C–H stretches of nitrosoethylene with 2 quanta

In nitrosoethylene (SMILES C=CN=O), with the dihedral O–N–C–C near 180°, take 2 C–H bonds that share their C atom, namely those of the CH₂ group, and no other motion. With Δrᵢ a bond's extension and Morse parameters a = 1.9 Å⁻¹, let xᵢ = aᵢΔrᵢ ∈ ℝ, pᵢ = −i∂/∂xᵢ and yᵢ = 1 − exp(−xᵢ). Masses, angles and B3LYP/def2-SVP force constants, rounded, give in cm⁻¹

H = 65.5(p₁² + p₂²) − 4.88p₁p₂ + 39700y₁² + 39300y₂² − 70y₁y₂.

With eigenvalues E₀ ≤ E₁ ≤ … counted by multiplicity, enclose the cluster E₃ to E₅, in which the bonds share 2 quanta. All claims are about this model, not about experiment.

Bounds, including derived ones and the highest Ritz value, are rounded outwards (lower ones down, upper ones up), and the fraction paid for each cross term is rounded up. Percentages come from the printed numbers.

Uncoupled, the Morse levels are 3225.120(v + ½) − 65.5(v + ½)² for bond 1 and 3208.832(v + ½) − 65.5(v + ½)² for bond 2. In products of those states the cluster's diagonal energies are 9241.3 for |20⟩; 9355.9 for |11⟩; 9208.7 for |02⟩. Moving one quantum gives elements such as ⟨20|H|11⟩ = −78.8; for harmonic bonds 1 and 2 with a single quantum it would be −2.44·24.56 − 35/24.56 = −61.4, where 24.56 is the geometric mean of √(39700/65.5) and √(39300/65.5). The eigenvalues of this block are the usual local-mode estimate, and are not bounds.

To count levels, pay for each cross term out of its two squares (2|ab| ≤ a² + b²). That leaves 0.962 of the pᵢ² terms and 0.999 of the yᵢ² terms, so H is at least a sum of Morse oscillators with levels 3161.667(v + ½) − 63.011(v + ½)² for bond 1 and 3145.699(v + ½) − 63.011(v + ½)² for bond 2. It gives E₃ ≥ 9035.5, which is 120 too low. But it has just 6 states with at most 2 quanta, and the lowest of the others, |03⟩, proves E₆ ≥ 11803.1.

That is 2383 above the highest Ritz value in those 6 products, 9419.88, so Temple's inequality, with that Ritz vector's variance, gives E₅ ≥ 9415.19. For the other levels it would divide by spacings inside the cluster. Lehmann's method needs only the outer gap: if (H − λ)(H − 11803.1) is negative on a j-dimensional space, then E_(6−j) > λ. The table gives the distance between Lehmann's and Ritz's bounds before rounding, for three levels and for the widest in the cluster, which is also given relative to the cluster's spread of 263.

quanta in the basis | functions | E₀ | E₃ | E₅ | widest | widest/spread | time
≤ 2 | 6 | 0.031 | 3.9 | 4.7 | 4.7 | 1.8% | 20 ms
≤ 4 | 15 | 0.00018 | 0.69 | 0.28 | 0.69 | 0.26% | 20 ms
≤ 6 | 28 | 2.6×10⁻⁶ | 0.0079 | 0.0042 | 0.0079 | 0.0030% | 20 ms
≤ 8 | 45 | 1.3×10⁻⁷ | 0.00016 | 0.00011 | 0.00017 | 6.5×10⁻⁵% | 30 ms

The best enclosures are 3183.67925 ≤ E₀ ≤ 3183.67926 and the following. The last column is the Ritz state's weight on products with all quanta in one bond, uncertified.

level | enclosure | block's eigenvalue | which is | weight
E₃ | [9155.04768, 9155.04785] | 9156.61 | too high | 0.77
E₄ | [9228.24961, 9228.24978] | 9229.88 | too high | 0.98
E₅ | [9417.92539, 9417.92551] | 9419.50 | too high | 0.25

The same calculation encloses the lower clusters. The lowest 2 levels of a cluster span [116.41, 116.42] with 1 quantum and [73.201, 73.203] with 2. So for these C–H bonds the span provably shrinks from 1 to 2 quanta.

Gaps and ratios use the printed bounds unless stated. Intermediate decimals and uncertified values are each rounded from full precision.